Second-order bounds on the dipole moment μ_z of PbH₂

PbH₂ lies in the yz plane, with z pointing from Pb along the bisector of its two equal bonds. It has Pb–H = 1.87 Å and ∠HPbH = 90°. Ĥ is the Coulomb Hamiltonian of 6 electrons (18 more are frozen) in 11 orbitals: 5a₁² 3b₂² 6a₁² of Hartree–Fock (RHF) in def2-TZVP (whose core potential replaces a further 60 electrons, not counted in the labels), and the span of their 8 most occupied MP2 natural virtuals. Its rounded integrals define a finite-basis problem, not the continuum one. Energies are in Eh, with totals counted from E(RHF) = −192.952 Eh. The Fock levels are 5a₁ −0.640, 3b₂ −0.384, 6a₁ −0.327, 3b₁ 0.112, 4b₂ 0.260, 7a₁ 0.338, 8a₁ 0.473, 9a₁ 0.549, 5b₂ 0.577, 4b₁ 0.586 and 2a₂ 0.652. Percentages are uncertified weights of vectors in excitations i → a of the RHF determinant (only the largest are listed).

ψ is the lowest of 2361 ¹A₁ states (in C₂v), and A is the dipole moment μ_z, Σqz over all charges q, about the centre of nuclear charge (in D). Operators are projected on these states. Enclose ⟨A⟩ in ψ with a width quadratic in the error of the trial states φ: configuration interaction truncated by excitation rank. A sharp floor under the second level may be used. Bounds are rounded outwards. Widths are taken from the printed bounds; other table entries, intermediate steps and diagnostics use unrounded values.

As exceptions, shares of the width and ratios quoted in the text come from the printed numbers. The bound s on the sine of φ's angle to ψ is rounded up.

The one-electron matrix of A has the rounded eigenvalues −7.42, −6.91, −4.92, …, 0.86, 2.67, 5.04, and the frozen electrons add 11.41. Filling the unrounded ones from either end with 3 pairs gives A₋ = −27.1 ≤ A ≤ A₊ = 28.6. The second ¹A₁ level (42% 6a₁² → 3b₁²), rounded down, is β = 0.304. A verified Cholesky factorization of Ĥ − β plus a rank-one term proves that only ψ lies below it (this step needs the whole matrix, and is not timed below). Let E and a be the means in φ, r = (Ĥ − E)φ, σ = ‖r‖ and f = (A − a)φ. By Temple and Eckart, the sine of φ's angle to ψ is at most s = σ/√(σ² + (β − E)²).

For x ⊥ φ, subtracting [Ĥ, |x⟩⟨φ| − |φ⟩⟨x|] from A leaves ⟨A⟩ unchanged since ψ is an eigenstate (the hypervirial theorem). In φ, the mean becomes a′ = a − 2⟨r, x⟩ and the spread ρ = ‖f − Kx‖, where K is Ĥ − E projected off φ. Splitting ψ along and across φ then puts ⟨A⟩ between a′ ∓ 2sρ + s²(A∓ − a′ ∓ 2σ‖x‖), and solving Kx ≈ f removes the term linear in s.

CISDTQ has E = −0.0713 and σ = 0.01039, so s = 0.01039/√(0.01039² + 0.3753²) ≈ 0.0277. It has a = −1.5784, ‖f‖ = 6.938 and ⟨r, f⟩ = 0.000203. On f, K has mean 0.56687 and root mean square 0.57814, so the best multiple is x = (0.56687/0.57814²) f = 1.70 f, with ρ = 6.938×√(1 − (0.56687/0.57814)²) ≈ 1.36. With x minimizing ρ among m vectors f, Kf, …:
m | ms | ρ | ‖x‖ | a′ | 2sρ | lower | upper
0 | – | 6.94 | 0 | −1.5784 | 0.384 | −1.99 | −1.17
1 | 22 | 1.36 | 11.8 | −1.5791 | 0.0754 | −1.68 | −1.48
2 | 45 | 0.558 | 12.4 | −1.5786 | 0.0309 | −1.63 | −1.52
4 | 83 | 0.182 | 12.6 | −1.5792 | 0.0101 | −1.610 | −1.545
8 | 120 | 0.0138 | 12.7 | −1.5790 | 0.000762 | −1.600 | −1.554
16 | 190 | 0.000159 | 12.7 | −1.5790 | 8.80×10⁻⁶ | −1.599 | −1.555

At m = 8 the bounds are −1.5790 − 0.000762 − 0.000765×(25.52 + 0.26) and −1.5790 + 0.000762 + 0.000765×(30.18 + 0.26). The two terms in ρ are then 3.3% of the width, against 94% at m = 0. The last x is 39% 6a₁ → 7a₁, 32% 3b₂ → 4b₂ and 17% 6a₁ → 8a₁, and its largest contributions to a′ − a are −0.00013 (5a₁ 3b₂² 6a₁² → 3b₁ 4b₂² 7a₁ 4b₁), 0.00012 (5a₁² 3b₂² 6a₁² → 3b₁² 4b₂² 7a₁²) and −9.8×10⁻⁵ (5a₁² 3b₂ 6a₁² → 3b₁² 4b₂ 7a₁ 8a₁).

Diagonalization gives −1.579, from which these errors are counted. Each row uses the first m within 15% of its best width, and the last column divides its width by 0.0629, the distance from RHF's −1.6419 to the uncertified true −1.5790 (A₋ or A₊ marks a bound no better than that):
φ | dimension | σ | s | error of a | of the last a′ | width at m = 0 | m used | lower | upper | relative width
RHF | 1 | 0.286 | 0.686 | −0.063 | −0.043 | 49 | 2 | −20 | 19 | 620
CISD | 98 | 0.0794 | 0.209 | 0.012 | −0.0031 | 8.4 | 4 | −2.9 | 0.0 | 46
CISDT | 452 | 0.0715 | 0.189 | −0.010 | −0.0029 | 7.4 | 4 | −2.7 | −0.3 | 38
CISDTQ | 1275 | 0.0104 | 0.0277 | 0.00054 | −4.1×10⁻⁵ | 0.82 | 8 | −1.600 | −1.554 | 0.73
CISDTQ5 | 2043 | 0.00789 | 0.0211 | −0.00018 | −2.7×10⁻⁵ | 0.62 | 8 | −1.591 | −1.565 | 0.41

From CISD to CISDTQ5, s falls 9.9-fold, the plain width 14-fold and the corrected one 110-fold. The RHF value, −1.6419, is first excluded by CISDTQ, and CISDTQ5 proves that correlation in this space raises ⟨A⟩ by 0.050 to 0.077 D. ⟨A⟩ is negative, as CISDT is the first to prove. Of the uncertified shift, 0.0629, changes of occupation (chiefly 3b₂ −0.051, 6a₁ −0.057, 3b₁ +0.030, 4b₂ +0.040 and 7a₁ +0.033) supply 0.0491. The other 0.0138 is off-diagonal, A_pq times the density matrix, with its largest terms from 3b₂–4b₂ (2×3.18×0.0239 ≈ 0.15), 6a₁–7a₁ (2×3.36×(−0.0150) ≈ −0.10) and 6a₁–8a₁ (2×2.70×(−0.00697) ≈ −0.038).

Changing Pb–H from 1.87 Å, with new orbitals, CISDTQ5 gives:
Pb–H | RHF | range | s | m | ρ | a′ | lower | upper
1.60 Å | −0.175 | [−25.2, 28.6] | 0.018 | 8 | 0.012 | −0.208 | −0.217 | −0.199
2.20 Å | −3.443 | [−29.3, 29.2] | 0.033 | 8 | 0.016 | −3.125 | −3.154 | −3.089

So ⟨A⟩ falls at each step from 1.60 Å to 2.20 Å.